Zero-range trimers of two identical ³⁹K bosons and one ⁶Li atom

Two identical ³⁹K bosons and one ⁶Li atom are at rest in the continuum, with orbital angular momentum L = 0. Units are such that ħ²/2m = 2/13 and 1. The ³⁹K–⁶Li pairs alone have zero-range s-wave forces, which act only while the third particle's wave number q is below Λ = 1. The scattering length is a = −50, −200, −1000, ∞, 5000, 100 or 10. Enclose the trimers' energies E = −B.

Bounds and ranges are rounded outwards (lower ends down, upper ends up), with λ rounded up. Percentage excesses and successive ratios come from the printed bounds.

Counting levels. Below the dimer threshold, the number of levels under −B equals the number of eigenvalues above 1 of the Skorniakov–Ter-Martirosian kernel K(q, q′) on 0 < q < Λ (Birman–Schwinger). With k = ħ²/2m, a pair ij and its spectator l have kinetic energy κp² + νq², where κ = kᵢ + kⱼ and ν = kₗ + kᵢkⱼ/κ, and d(q) is the pair's inverse scattering amplitude. Passing a particle k from a pair κ to a pair κ′ contributes w/(π sin φ) times the Legendre function Q₀(z) = artanh(1/z), where sin φ = k/√(κκ′) and w counts the exchanges:
³⁹K–⁶Li has κ = 15/13 and ν = 56/195, so d(q) = √(0.2489q² + (13/15)B) − 1/a;
w = 1 and sin φ ≈ 0.8667 give K ≈ 0.3673 Q₀[((15/13)q² + (15/13)q′² + B)/(2qq′)]/√(d(q) d(q′)).
These decimals are rounded, and everything is calculated from the unrounded κ, ν and sin φ.

Scale invariance. At B = 1/a = 0 and without the cut-off, K multiplies q^(is − 1/2) by 2w sinh(φs)/[s sin 2φ cosh(πs/2)]. At s = 0 and φ ≈ 1.04848 this becomes 2wφ/sin 2φ, which is at most λ = 2.425. It falls to 1 at s₀ ∈ [1.12957, 1.12958], so when every a is infinite there is an Efimov tower, with energy ratios tending to exp(2π/s₀) ≈ 260. Since Q₀ is positive and falls as B grows, Schur's test rules out levels below −B if d(q) ≥ λq√(ν/κ) for all q < Λ. Take a = 10, where the threshold is at B ≈ 0.01154. The worst q is Λ, so B ≤ κ(λΛ√(ν/κ) + 1/a)² − νΛ² ≤ 1.70.

Sharper tests. A trace of K² or K⁴ below 1 also excludes levels. For two-sided bounds, K is interpolated at n Gauss points on each of about 6 panels (more at shallower depths). Analyticity bounds the error in the Hilbert–Schmidt norm by a δ ∝ 3⁻ⁿ, and no eigenvalue moves by more. For the lowest level:
test | B ≥ | B ≤ | its excess over the best lower bound | time
Schur's test | – | 1.70 | 2576% | <0.01 s
tr K² < 1 | – | 0.065725 | 3.5% | 0.04 s
tr K⁴ < 1 | – | 0.063574 | 0.068% | 0.04 s
n = 7, δ ≈ 0.069 | 0.046 | 0.077 | 21% | 0.07 s
n = 10, δ ≈ 0.0026 | 0.0631 | 0.0640 | 0.74% | 0.05 s
n = 14, δ ≈ 3.2×10⁻⁵ | 0.063525 | 0.063537 | 0.0096% | 0.06 s
n = 19, δ ≈ 1.3×10⁻⁷ | 0.06353087 | 0.06353099 | 0.00019% | 0.07 s
At that level K's largest eigenvalues in size are about 1.000, 0.187, 0.044, 0.012 and 0.003; all but the 1 are slack in the traces. As the depth below threshold shrinks, the three highest eigenvalues rise (uncertified; the trace runs over all, unrounded):
depth | first | second | third | tr K²
5 | 0.0193 | 8.0×10⁻⁵ | 4.8×10⁻⁷ | 0.0003725
0.5 | 0.2454 | 0.0144 | 0.00121 | 0.06044
0.05 | 1.017 | 0.1923 | 0.0453 | 1.073
0.005 | 2.128 | 0.6316 | 0.2019 | 4.975
0.0005 | 3.401 | 1.067 | 0.3655 | 12.86
5×10⁻⁶ | 4.805 | 1.387 | 0.4839 | 25.29

The spectrum, with n = 19 (14 for the last column) and up to five levels. Depths are measured from the threshold.
a | threshold B | depths of the levels | any other is shallower than
−50 | 0 | [0.01445, 0.01446] | 3×10⁻¹²
−200 | 0 | [0.01918, 0.01919] | 3×10⁻¹²
−1000 | 0 | [0.02052, 0.02053]; [5.617×10⁻⁵, 5.618×10⁻⁵] | 3×10⁻¹²
∞ | 0 | [0.020860, 0.020861]; [7.7320×10⁻⁵, 7.7322×10⁻⁵]; [2.9682×10⁻⁷, 2.9685×10⁻⁷]; [1.1396×10⁻⁹, 1.1398×10⁻⁹]; [4.3755×10⁻¹², 4.3761×10⁻¹²] | –
5000 | 4.615×10⁻⁸ | [0.02092, 0.02093]; [8.177×10⁻⁵, 8.178×10⁻⁵]; [5.730×10⁻⁷, 5.731×10⁻⁷]; [1.271×10⁻⁸, 1.272×10⁻⁸] | 5×10⁻¹²
100 | 0.0001154 | [0.02422, 0.02423]; [0.0002893, 0.0002894]; [2.380×10⁻⁶, 2.381×10⁻⁶] | 1×10⁻⁸
10 | 0.01154 | [0.05199, 0.05200]; [0.0007721, 0.0007722] | 1×10⁻⁶
At a = ∞ successive ratios lie in [269.7, 269.9], [260.4, 260.6], [260.4, 260.5] and [260.4, 260.5], against the limit of about 260. At a = −50, −200 and −1000 the trimer is Borromean, as no pair binds.